Building a superpotential for a linear potential with an exponential centre, one function at a time

In the continuum in three dimensions, H = −∇² + V(r) (ħ = 1, mass ½), with V(r) = r − 10e^(−r). Bound the lowest level E with ℓ = 0 and with ℓ = 1 by factorizing H. Errors are relative to the kinetic energy.

Bounds are rounded outwards (lower ones down, upper ones up). Errors come from the printed numbers, unless stated otherwise.

For ℓ = 0 and any φ(r), let A = d/dr − 1/r + φ. On reduced radial functions H = A†A + L, where L = V + φ′ + 2φ/r − φ², so E ≥ inf L (Barta), as A†A ≥ 0. If the solution of Au = 0 has a finite norm and energy, it gives the upper bound ⟨L⟩. Maximizing inf L is a convex problem. Of 32 candidate terms, each step adds the one that does best and can be rounded and proved in interval arithmetic, with near ties going to the shorter formula. A few of the others, picked by rank, are compared with it, using unrounded and uncertified optima. The tables give each step's bounds, L at a few radii, and the time to round and prove the lower bound. Errors are measured from the middle of the node count's interval.

1. Alone, r e^(−0.5r) leaves an error of 24%. Using r/√(0.25 + r²) instead would make it about the same, and using r/(1 + r²) instead would make it 1.3 times as large. With φ = 2.78r e^(−0.5r), L = r + 8.34e^(−0.5r) − 1.39r e^(−0.5r) − 10e^(−r) − 7.7284r²e^(−r) ≥ −1.67, tightest at r ≈ 0 and 1.6.
2. Adding √r removes 93% of the error. That gain would be 96% as large with √(0.2 + r), 92% with e^(−2r) and 87% with 1/r. With φ = 1.5r e^(−0.5r) + 0.621√r, L = 1.5525/√r + 0.614359r + 4.5e^(−0.5r) − 0.75r e^(−0.5r) − 1.863r^(3/2) e^(−0.5r) − 10e^(−r) − 2.25r²e^(−r) ≥ −1.205, tightest at r ≈ 0.51 and 1.3. Here u = r exp(−0.414r^(3/2) + 6e^(−0.5r) + 3r e^(−0.5r)).
3. Adding r e^(−0.25r²) removes 41% of the error. That gain would be 84% as large with r e^(−5r), under 1% with e^(−r) and under 1% with 1/r. With φ = 2.7r e^(−0.5r) + 0.25√r − 0.47r e^(−0.25r²), L = 0.625/√r + 0.9375r + 8.1e^(−0.5r) − 1.35r e^(−0.5r) − 1.35r^(3/2) e^(−0.5r) − 10e^(−r) − 7.29r²e^(−r) − 1.41e^(−0.25r²) + 0.235r^(3/2) e^(−0.25r²) + 0.235r²e^(−0.25r²) + 2.538r²e^(−0.25r(2 + r)) − 0.2209r²e^(−0.5r²) ≥ −1.191, tightest at r ≈ 0.96.
4. Adding r/(0.04 + r²) removes 77% of the error. That gain would be 99% as large with r e^(−r²). With φ = 2.3r e^(−0.5r) + 0.47√r − 0.4122r e^(−0.25r²) − 0.0142r/(0.04 + r²), φ′ = 1.15(2 − r)e^(−0.5r) + 0.235/√r + 0.2061(r² − 2)e^(−0.25r²) + 0.355(1 + 5r)(5r − 1)/(1 + 25r²)² and L ≥ −1.1755, tightest at r ≈ 0.33, 0.98 and 1.9.

A validated node count gives −1.1708393 < E < −1.1708392, with a kinetic energy near 2.12.
step | lower | error | upper | error | L(0.1) | L(0.49) | L(0.89) | L(1.4) | L(2) | time
1 | −1.67 | 24% | u ∉ L² | – | −1.22 | −0.78 | −1.18 | −1.63 | −1.49 | 10 ms
2 | −1.205 | 1.6% | −1.16993 | 0.043% | 0.055 | −1.204 | −1.192 | −1.201 | −1.080 | 40 ms
3 | −1.191 | 0.95% | −1.17018 | 0.031% | −0.883 | −1.183 | −1.190 | −1.168 | −1.075 | 50 ms
4 | −1.1755 | 0.22% | −1.170774 | 0.0031% | −0.837 | −1.1733 | −1.1753 | −1.1734 | −1.1741 | 90 ms

Refitting without one term multiplies the final unrounded error by 15 (r e^(−0.5r)), 6.8 (√r), 5.8 (r e^(−0.25r²)) and 4.2 (r/(0.04 + r²)). At step 4 the dual optimum (uncertified), the lowest-energy distribution that these terms can't rule out, puts probabilities 0.229, 0.610 and 0.161 at r ≈ 0.343, 0.943 and 1.86. Its ⟨r⟩ ≈ 0.953 and ⟨V⟩ ≈ −3.30 compare with the true 0.950 and −3.29.

For ℓ = 1, L = V + φ′ + 4φ/r − φ².

1. Alone, √(1 + r) leaves an error of 9.8%. Using r e^(−0.5r) instead would make it 1.2 times as large, and using r/√(0.25 + r²) instead would make it 1.6 times as large. With φ = 0.96√(1 + r), L = −0.9216 + 0.0784r + 3.84√(1 + r)/r + 0.48/√(1 + r) − 10e^(−r) ≥ 1.22, tightest at r ≈ 1.1. Here u = r² exp(−0.64(1 + r)^(3/2)).
2. Adding r/√(4 + r²) removes 57% of the error. That gain would be 69% as large with e^(−2r). With φ = 0.6√(1 + r) + 0.96r/√(4 + r²), L = −0.36 + 0.64r + 2.4√(1 + r)/r − 1.152r√(1 + r)/√(4 + r²) + 0.3/√(1 + r) + 4.8/√(4 + r²) − 0.9216r²/(4 + r²) − 0.96r²/(4 + r²)^(3/2) − 10e^(−r) ≥ 1.35, tightest at r ≈ 0.93 and 4.1. Here u = r² exp(−0.4(1 + r)^(3/2) − 0.96√(4 + r²)).
3. Adding r/(1 + r²) removes 89% of the error. That gain would be 99% as large with r/√(1 + r²). With φ = 0.2√(1 + r) + 1.66r/√(4 + r²) + 0.471r/(1 + r²), φ′ = 0.1/√(1 + r) + 6.64/(4 + r²)^(3/2) − 0.471(1 + r)(r − 1)/(1 + r²)² and L ≥ 1.438, tightest at r ≈ 0.88 and 1.8.

A validated node count gives 1.448687 < E < 1.448688, with a kinetic energy near 2.34.
step | lower | error | upper | error | L(0.4) | L(0.96) | L(1.5) | L(2.2) | L(3) | time
1 | 1.22 | 9.8% | 1.460 | 0.48% | 4.17 | 1.27 | 1.32 | 1.53 | 1.62 | 10 ms
2 | 1.35 | 4.2% | 1.4500 | 0.056% | 2.578 | 1.352 | 1.445 | 1.467 | 1.404 | 30 ms
3 | 1.438 | 0.46% | 1.44898 | 0.013% | 1.579 | 1.439 | 1.440 | 1.444 | 1.523 | 60 ms

At step 3 the dual optimum (uncertified), the lowest-energy distribution that these terms can't rule out, puts probabilities 0.32 and 0.68 at r ≈ 0.836 and 1.88. Its ⟨r⟩ ≈ 1.55 and ⟨V⟩ ≈ −0.879 compare with the true 1.56 and −0.887.

These factorizations alone put the excitation energy between 2.608 and 2.625.